Low levels of the log-cosh potential, bounded by tangent power laws

In the continuum in three dimensions, H = −∇² + V(r) (ħ = 1, mass ½), with V(r) = 20 ln(cosh(r)). A level (n,ℓ) has n radial nodes and angular momentum ℓ. Bound (0,0), (0,1), (1,0), (0,2), (1,1), (0,3), (1,2), (2,1) and (3,0), with errors relative to each level's kinetic energy.

Bounds are rounded outwards (lower ones down, upper ones up). Errors and gaps come from the printed numbers.

Here V′ = 20 sinh(r)/cosh(r) is positive, and V″ = 20(1 − sinh²(r)/cosh²(r)). If V is a convex function of h(r), each tangent c + a h lies below V and bounds every level from below, by min–max. Concavity gives upper bounds. Any contact radius t is valid. The tables round the best t, and give the tangent's a and c, the level in the potential a h, and the bound that results. Errors are measured from the middle of the node count's intervals, in the last table.

For h = −1/r, rV″ + 2V′ = 20(r + 2 sinh(r)/cosh(r) − r sinh²(r)/cosh²(r)) is positive, so V is convex in h. Then a = 20t² sinh(t)/cosh(t) and c = 20(ln(cosh(t)) + t sinh(t)/cosh(t)). The Coulomb levels give E ≥ c − 0.25a²/N², with N = n + ℓ + 1. This is best where t³V′ = 20t³ sinh(t)/cosh(t) equals 2N².
level | N | t | a | c | level of a h | lower | error
(0,0) | 1 | 0.58 | 3.516 | 9.254 | −3.091 | 6.16 | 66%
(0,1) | 2 | 0.84 | 9.678 | 17.877 | −5.854 | 12.02 | 38%
(1,0) | 2 | 0.84 | 9.678 | 17.877 | −5.854 | 12.02 | 86%
(0,2) | 3 | 1.05 | 17.239 | 25.865 | −8.255 | 17.61 | 26%
(1,1) | 3 | 1.05 | 17.2388 | 25.87 | −8.25 | 17.6 | 65%
(0,3) | 4 | 1.24 | 26.00 | 33.51 | −10.56 | 22.9 | 20%
(1,2) | 4 | 1.24 | 26.00 | 33.51 | −10.56 | 22.9 | 52%
(2,1) | 4 | 1.24 | 26.00 | 33.51 | −10.56 | 22.9 | 76%
(3,0) | 4 | 1.24 | 26.00 | 33.51 | −10.56 | 22.9 | 95%

For h = r², rV″ − V′ = 20(r − sinh(r)/cosh(r) − r sinh²(r)/cosh²(r)) is negative, so V is concave in h. Then a = 10 sinh(t)/(t cosh(t)) and c = 20 ln(cosh(t)) − 10t sinh(t)/cosh(t). The oscillator gives E ≤ c + M√a, with M = 4n + 2ℓ + 3. This is best where t³V′ = 20t³ sinh(t)/cosh(t) equals 0.5M².
level | M | t | a | c | level of a h | upper | error
(0,0) | 3 | 0.72 | 8.568 | 0.348 | 8.781 | 9.13 | 4.5%
(0,1) | 5 | 0.95 | 7.7872 | 0.897 | 13.953 | 14.85 | 4.1%
(1,0) | 7 | 1.14 | 7.1440 | 1.6004 | 18.7098 | 20.32 | 7.8%
(0,2) | 7 | 1.14 | 7.1440 | 1.6004 | 18.7098 | 20.32 | 3.9%
(1,1) | 9 | 1.33 | 6.5357 | 2.528 | 23.009 | 25.54 | 8.1%
(0,3) | 9 | 1.33 | 6.5357 | 2.528 | 23.009 | 25.54 | 3.6%
(1,2) | 11 | 1.5 | 6.034 | 3.53 | 27.02 | 30.6 | 8.5%
(2,1) | 13 | 1.66 | 5.604 | 4.61 | 30.77 | 35.4 | 11%
(3,0) | 15 | 1.81 | 5.237 | 5.71 | 34.33 | 40.1 | 13%

For h = r, V″ = 20(1 − sinh²(r)/cosh²(r)) is positive, so V is convex in h. Then a = 20 sinh(t)/cosh(t) and c = 20(ln(cosh(t)) − t sinh(t)/cosh(t)). By scaling, E ≥ c + ε a^(2/3), where ε is a node-count bound for −∇² + r.
level | ε | t | a | c | level of a h | lower | error
(0,0) | 2.3381 | 0.68 | 11.830 | −3.738 | 12.139 | 8.40 | 13%
(0,1) | 3.3612 | 0.92 | 14.518 | −5.871 | 20.003 | 14.13 | 6.5%
(1,0) | 4.0879 | 1.08 | 15.864 | −7.213 | 25.809 | 18.59 | 12%
(0,2) | 4.2481 | 1.12 | 16.1514 | −7.529 | 27.144 | 19.61 | 3.9%
(1,1) | 4.8844 | 1.27 | 17.076 | −8.631 | 32.389 | 23.75 | 8.3%
(0,3) | 5.0509 | 1.3 | 17.234 | −8.835 | 33.700 | 24.86 | 2.5%
(1,2) | 5.6297 | 1.44 | 17.874 | −9.709 | 38.486 | 28.77 | 5.8%
(2,1) | 6.2076 | 1.57 | 18.34 | −10.41 | 43.17 | 32.7 | 7.8%
(3,0) | 6.7867 | 1.7 | 18.71 | −11.01 | 47.83 | 36.8 | 8.0%

A validated node count gives the true levels. They are shown with the gap between the best bounds above, the uncertified kinetic energy and mean radius, and the local power 1 + rV″/V′ there:
level | E between | envelope gap | ⟨T⟩ | ⟨r⟩ | power
(0,0) | 8.939 and 8.940 | 17% | 4.23 | 0.671 | 1.75
(0,1) | 14.570 and 14.571 | 11% | 6.75 | 0.914 | 1.60
(1,0) | 19.635 and 19.636 | 20% | 8.81 | 1.07 | 1.51
(0,2) | 19.963 and 19.964 | 7.8% | 9.08 | 1.12 | 1.48
(1,1) | 24.654 and 24.655 | 16% | 10.9 | 1.26 | 1.41
(0,3) | 25.141 and 25.142 | 6.1% | 11.2 | 1.30 | 1.39
(1,2) | 29.515 and 29.516 | 14% | 12.8 | 1.44 | 1.32
(2,1) | 33.82 and 33.83 | 19% | 14.4 | 1.57 | 1.27
(3,0) | 38.06 and 38.07 | 21% | 15.9 | 1.70 | 1.23

Of the eight steps between these levels in order of energy, the envelopes prove (0,0) < (0,1), (0,1) < (1,0), (0,2) < (1,1), (0,3) < (1,2), (1,2) < (2,1) and (2,1) < (3,0). Convexity in −1/r itself (Baumgartner–Grosse–Martin) puts (1,0) above (0,1), (1,1) above (0,2), (1,2) above (0,3), (2,1) above (1,2) and (3,0) above (2,1), in fact by 5.1, 4.7, 4.4, 4.3 and 4.2. Concavity in r² puts (1,0) below (0,2) and (1,1) below (0,3), in fact by 0.33 and 0.49.